Rotating before bounding: the XY model in a field on a single bond

Each site has a spin ½ with Pauli matrices X, Y, Z, and a string is a product of these. Enclose the lowest eigenvalue E₀ of
  (a) H = −3X₁X₂ − 4Y₁Y₂ − Z₁ − Z₂
  (b) H = −X₁X₂ − Y₁Y₂ − Z₁ − Z₂
  (c) H = −2X₁X₂ − Y₁Y₂ − 4Z₁ − 4Z₂
  (d) H = −X₁X₂ − 3Y₁Y₂ − X₁ − X₂

Bounds, including intermediate ones, are rounded outwards (lower ones down, upper ones up). Percentages come from the rounded numbers as printed.

(a) A sum Σ aP of mutually anticommuting strings squares to Σ a², so it is at least −√(Σ a²). Splitting the terms into such groups,
  −Z₁ − 3X₁X₂ ≥ −√(1 + 9) = −√10
  −Z₂ − 4Y₁Y₂ ≥ −√(1 + 16) = −√17
and E₀ ≥ −√10 − √17 ≥ −7.2854.

A unitary U = exp(iθG/2) keeps the spectrum but changes this bound, so G and θ can be chosen to improve it. A string P that anticommutes with G becomes U†PU = cP + i·sPG, where c = cos θ and s = sin θ. G = Y₁X₂ with c = 0.6, s = 0.8 sends
  −3X₁X₂ → −1.8X₁X₂ + 2.4Z₁, −4Y₁Y₂ → −2.4Y₁Y₂ − 3.2Z₂, −Z₁ → −0.6Z₁ − 0.8X₁X₂, −Z₂ → −0.6Z₂ + 0.8Y₁Y₂
and gives H′ = −2.6X₁X₂ + 1.8Z₁ − 1.6Y₁Y₂ − 3.8Z₂.

Grouping again,
  1.8Z₁ − 1.6Y₁Y₂ ≥ −2.409
  −2.6X₁X₂ − 3.8Z₂ ≥ −4.605
so E₀ ≥ −7.014.

For an upper bound, use the original H and take the state with X₁X₂ = Y₁Y₂ = 1. Only products of the fixed strings have nonzero means, so ⟨Z₁⟩ = ⟨Z₂⟩ = 0. This gives ⟨H⟩ = −3 − 4 = −7.

Hence −7.014 ≤ E₀ ≤ −7, a gap of 0.20% of the trial energy's depth below the spectrum's mean (at 0). Numerically (uncertified) E₀ ≈ −7.0000, so the lower bound has all of the slack.

(b) Grouping the terms,
  −Z₁ − X₁X₂ ≥ −√(1 + 1) = −√2
  −Z₂ − Y₁Y₂ ≥ −√(1 + 1) = −√2
and E₀ ≥ −2√2 ≥ −2.8285.

G = Y₁X₂ with c = 0.6, s = −0.8 sends
  −X₁X₂ → −0.6X₁X₂ − 0.8Z₁, −Y₁Y₂ → −0.6Y₁Y₂ + 0.8Z₂, −Z₁ → −0.6Z₁ + 0.8X₁X₂, −Z₂ → −0.6Z₂ − 0.8Y₁Y₂
and gives H′ = 0.2X₁X₂ − 1.4Z₁ − 1.4Y₁Y₂ + 0.2Z₂.

Grouping again,
  −1.4Z₁ − 1.4Y₁Y₂ ≥ −1.98
  0.2X₁X₂ + 0.2Z₂ ≥ −0.283
so E₀ ≥ −2.263.

For an upper bound, use the original H and take the state (unnormalized, with Z = 1 on ↑):
  |↑↑⟩ on sites 1 and 2, with ⟨Z₁⟩ = ⟨Z₂⟩ = 1, ⟨X₁X₂⟩ = ⟨Y₁Y₂⟩ = 0
This gives ⟨H⟩ = −1 − 1 = −2.

Hence −2.263 ≤ E₀ ≤ −2, a gap of 13% of the trial energy's depth below the spectrum's mean (at 0). Numerically E₀ ≈ −2.0000, so the lower bound has all of the slack.

(c) Grouping the terms,
  −4Z₁ − 2X₁X₂ ≥ −√(16 + 4) = −2√5
  −4Z₂ − Y₁Y₂ ≥ −√(16 + 1) = −√17
and E₀ ≥ −2√5 − √17 ≥ −8.5953.

G = Y₁X₂ with c = 0.6, s = −0.8 sends
  −2X₁X₂ → −1.2X₁X₂ − 1.6Z₁, −Y₁Y₂ → −0.6Y₁Y₂ + 0.8Z₂, −4Z₁ → −2.4Z₁ + 3.2X₁X₂, −4Z₂ → −2.4Z₂ − 3.2Y₁Y₂
and gives H′ = 2X₁X₂ − 4Z₁ − 3.8Y₁Y₂ − 1.6Z₂.

Grouping again,
  −4Z₁ − 3.8Y₁Y₂ ≥ −5.518
  2X₁X₂ − 1.6Z₂ ≥ −2.562
so E₀ ≥ −8.08.

For an upper bound, use the original H and take the state:
  |↑↑⟩ on sites 1 and 2, with ⟨Z₁⟩ = ⟨Z₂⟩ = 1, ⟨X₁X₂⟩ = ⟨Y₁Y₂⟩ = 0
This gives ⟨H⟩ = −4 − 4 = −8.

Hence −8.08 ≤ E₀ ≤ −8, a gap of 1.0% of the trial energy's depth below the spectrum's mean (at 0). Numerically E₀ ≈ −8.0623, so the upper bound has 78% of the slack.

(d) Grouping the terms,
  −X₂ − 3Y₁Y₂ ≥ −√(1 + 9) = −√10
  −X₁ − X₁X₂ ≥ −2 (term by term)
and E₀ ≥ −2 − √10 ≥ −5.1623.

G = Y₁Z₂ with c = 0.96, s = 0.28 sends
  −3Y₁Y₂ → −2.88Y₁Y₂ + 0.84X₂, −X₁ → −0.96X₁ + 0.28Z₁Z₂, −X₂ → −0.96X₂ − 0.28Y₁Y₂
and gives H′ = −X₁X₂ − 3.16Y₁Y₂ − 0.12X₂ − 0.96X₁ + 0.28Z₁Z₂.

Grouping again,
  −0.96X₁ − 3.16Y₁Y₂ ≥ −3.303
  −0.12X₂ + 0.28Z₁Z₂ ≥ −0.305
  −X₁X₂ ≥ −1
so E₀ ≥ −4.608.

For an upper bound, use the original H and take the state:
  |↑↑⟩ + 3|↑↓⟩ + 3|↓↑⟩ + |↓↓⟩ on sites 1 and 2, with ⟨X₁⟩ = ⟨X₂⟩ = 3/5, ⟨X₁X₂⟩ = 1, ⟨Y₁Y₂⟩ = 4/5
This gives ⟨H⟩ = −1 − 3·(4/5) − 3/5 − 3/5 = −23/5 = −4.6.

Hence −4.608 ≤ E₀ ≤ −4.6, a gap of 0.17% of the trial energy's depth below the spectrum's mean (at 0). Numerically E₀ ≈ −4.60555, so the upper bound has 69% of the slack.